Lower bounds from smaller clusters, for t d p K⁻ μ⁻

Five point charges move in continuous three-dimensional space, with H = Σ pᵢ²/2mᵢ + Σᵢ<ⱼ qᵢqⱼ/rᵢⱼ and ħ = 1. Particles 1 to 5 are t, d, p, K⁻, μ⁻, with charges +1, +1, +1, −1, −1 and masses 26.58, 17.75, 8.88, 4.672, 1 in muon masses, so that energies are in muonic hartree. Only Coulomb forces act, and nothing decays. E is the bottom of the spectrum, at zero total momentum. Labels such as 14 name groups of particles. Bound E by splitting H.

Bounds are rounded outwards (lower ones down, upper ones up), with each ν in the sums over pairs rounded down. Gaps, and percentages of them, come from the printed numbers.

If H is split into pieces, E is at least the sum of their ground energies. An attraction −g/r with kinetic energy νk²/2, where the momentum k is conjugate to the separation, has the ground energy −g²/(2ν). An isolated pair has ν = 1/mᵢ + 1/mⱼ:
attracting pairs | g | ν | energy alone
14 | 1 | 1/26.58 + 1/4.672 | −1.987
15 | 1 | 1/26.58 + 1 | −0.4819
24 | 1 | 1/17.75 + 1/4.672 | −1.849
25 | 1 | 1/17.75 + 1 | −0.4733
34 | 1 | 1/8.88 + 1/4.672 | −1.531
35 | 1 | 1/8.88 + 1 | −0.4494

Drop the repulsions (12, 13, 23, 45) and divide each particle's kinetic energy equally among its attractions. Rounded down, the pairs get ν₁₄ = 0.09015; ν₁₅ = 0.3521; ν₂₄ = 0.09951; ν₂₅ = 0.3615; ν₃₄ = 0.1276; ν₃₅ = 0.3896, so E ≥ −½[1/0.09015 + 1/0.3521 + 1/0.09951 + 1/0.3615 + 1/0.1276 + 1/0.3896] ≥ −18.5760. Better, particle 1 gives all to 14; 2 gives all to 24; 3 gives all to 34; 4 gives 0.48 to 14, 0.39 to 24 and 0.13 to 34; 5 gives 1/3 to 15, 1/3 to 25 and 1/3 to 35. Then ν₁₄ = 0.1403; ν₁₅ = ν₂₅ = ν₃₅ = 1/3; ν₂₄ = 0.1398; ν₃₄ = 0.1404, and E ≥ −½[1/0.1403 + 3 × 1/(1/3) + 1/0.1398 + 1/0.1404] ≥ −15.2016.

At zero total momentum p₁ can be eliminated, and any combination Σcₙpₙ with cⱼ − cᵢ = 1 (and c₁ = 0) is conjugate to the separation of i and j. A semidefinite program picks
k₁₄ = 0.454p₂ + 0.461p₃ + p₄ + 0.314p₅, ν₁₄ = 0.1779
k₁₅ = 0.092p₂ + 0.107p₃ + 0.062p₄ + p₅, ν₁₅ = 0.401
k₂₄ = −0.511p₂ + 0.016p₃ + 0.489p₄ − 0.137p₅, ν₂₄ = 0.1881
k₂₅ = −0.108p₂ + 0.019p₃ − 0.027p₄ + 0.892p₅, ν₂₅ = 0.405
k₃₄ = 0.006p₂ − 0.655p₃ + 0.345p₄ − 0.148p₅, ν₃₄ = 0.222
k₃₅ = 0.004p₂ − 0.171p₃ − 0.027p₄ + 0.829p₅, ν₃₅ = 0.416
To three decimals, Σνk² is 0.094p₂² + 0.15p₃² + 0.251p₄² + 1.035p₅² + 0.075p₂·p₃ + 0.075p₂·p₄ + 0.075p₂·p₅ + 0.075p₃·p₄ + 0.075p₃·p₅ + 0.075p₄·p₅, and twice the kinetic energy is 0.094p₂² + 0.15p₃² + 0.252p₄² + 1.038p₅² + 0.075p₂·p₃ + 0.075p₂·p₄ + 0.075p₂·p₅ + 0.075p₃·p₄ + 0.075p₃·p₅ + 0.075p₄·p₅. Unrounded, the latter minus the former is positive semidefinite. So E ≥ −½[1/0.1779 + 1/0.401 + 1/0.1881 + 1/0.405 + 1/0.222 + 1/0.416] ≥ −11.4044.

A triple can also keep part of a repulsion. Each takes a positive part of the kinetic form, which fixes its three ν (rounded here, with their shares of the isolated values; the rest of each is spent in triples that lack that pair). Its energy is at least inf (hφ)/φ for its Hamiltonian h and any φ > 0 (Barta). Here log φ is a polynomial of 255 terms in compactified distances, and Bernstein expansions verify the infimum. With optimized shares:
145: potential −0.13/r₁₄ − 0.32/r₁₅ + 0.4/r₄₅, with ν₁₄ = 0.02846 (11%), ν₁₅ = 0.17242 (17%), ν₄₅ = 0.06078 (5.0%). Its pair 15 alone would have −0.2969, and the triple is above −0.29962.
245: potential −0.12/r₂₄ − 0.28/r₂₅ + 0.33/r₄₅, with ν₂₄ = 0.02936 (11%), ν₂₅ = 0.15984 (15%), ν₄₅ = 0.05219 (4.3%). Its pair 25 alone would have −0.2452, and the triple is above −0.24739.
345: potential −0.1/r₃₄ − 0.17/r₃₅ + 0.27/r₄₅, with ν₃₄ = 0.03375 (10%), ν₃₅ = 0.09753 (8.8%), ν₄₅ = 0.01654 (1.4%). Its pair 34 alone would have −0.1481, and the triple is above −0.14891.
124: potential −0.5/r₁₄ − 0.53/r₂₄ + 0.63/r₁₂, with ν₁₄ = 0.1195 (47%), ν₂₄ = 0.1343 (50%), ν₁₂ = 0.0005 (0.53%). Its pair 14 alone would have −1.046, and the triple is above −1.05788.
134: potential −0.37/r₁₄ − 0.48/r₃₄ + 0.53/r₁₃, with ν₁₄ = 0.08536 (34%), ν₃₄ = 0.14367 (44%), ν₁₃ = 0.00755 (5.0%). Its pair 34 alone would have −0.8018, and the triple is above −0.81368.
234: potential −0.35/r₂₄ − 0.42/r₃₄ + 0.47/r₂₃, with ν₂₄ = 0.08615 (32%), ν₃₄ = 0.12405 (38%), ν₂₃ = 0.00448 (2.7%). Its pair 34 alone would have −0.7110, and the triple is above −0.71752.
125: potential −0.3/r₁₅ − 0.3/r₂₅ + 0.37/r₁₂, with ν₁₅ = 0.2194 (21%), ν₂₅ = 0.2194 (21%), ν₁₂ < 0.0001. Its pair 15 alone would have −0.2051, and the triple is above −0.20694.
135: potential −0.38/r₁₅ − 0.39/r₃₅ + 0.47/r₁₃, with ν₁₅ = 0.2765 (27%), ν₃₅ = 0.2926 (26%), ν₁₃ = 0.0002 (0.13%). Its pair 15 alone would have −0.2611, and the triple is above −0.26790.
235: potential −0.42/r₂₅ − 0.44/r₃₅ + 0.53/r₂₃, with ν₂₅ = 0.3050 (29%), ν₃₅ = 0.3347 (30%), ν₂₃ = 0.0007 (0.41%). Its pair 35 alone would have −0.2892, and the triple is above −0.29178.
So E ≥ −0.29962 − 0.24739 − 0.14891 − 1.05788 − 0.81368 − 0.71752 − 0.20694 − 0.26790 − 0.29178 ≥ −4.0517.

From above, 300 correlated Gaussians give E ≤ −2.6062, in ball arithmetic. Relative to that energy:
pieces | E ≥ | gap | seconds
pairs, equal shares | −18.5760 | 613% | –
pairs, tuned shares | −15.2016 | 483% | –
pairs, mixed momenta | −11.4044 | 338% | 0.05
triples | −4.0517 | 55% | 170
Thus −4.0517 ≤ E ≤ −2.6062, from the row for triples. Triples close 84% of the gap that pairs leave.

The rest is uncertified. The triples' own trial energies add up to −4.0050, so up to about 3.2% of their gap comes from bounding them, and the rest from the splitting. With the repulsions dropped, the best triples would give about −11.0. In the Gaussian state the repulsion is 1.38 (12), 0.417 (13), 0.403 (23) and 0.693 (45), or 33% of the pairs' gap of 8.7982. Each triple's mean in that state exceeds its bound. The last column is the loss, relative to |E|, of the best splitting without that triple and its copies.
triple | mean | excess, over all copies | loss without it
145 | −0.15807 | 0.14155 | 5.3%
245 | −0.11926 | 0.12813 | 4.6%
345 | 0.06230 | 0.21121 | 3.2%
124 | −0.98368 | 0.07420 | 56%
134 | −0.65209 | 0.16159 | 34%
234 | −0.47011 | 0.24741 | 26%
125 | 0.15955 | 0.36649 | 9.0%
135 | −0.20495 | 0.06295 | 10%
235 | −0.23988 | 0.05190 | 11%

The relaxations' optimal ⟨1/r⟩, beside the Gaussian state's:
pairs | coupling | pairs' optimum | triples' optimum | Gaussians
12 | +1 | dropped | 0.31 | 1.38
13 | +1 | dropped | 0.20 | 0.417
14 | −1 | 5.62 | 2.3 | 3.17
15 | −1 | 2.49 | 0.91 | 0.744
23 | +1 | dropped | 0.15 | 0.403
24 | −1 | 5.32 | 2.1 | 2.33
25 | −1 | 2.47 | 0.85 | 0.770
34 | −1 | 4.50 | 1.8 | 0.432
35 | −1 | 2.40 | 0.70 | 0.653
45 | +1 | dropped | under 0.02 | 0.693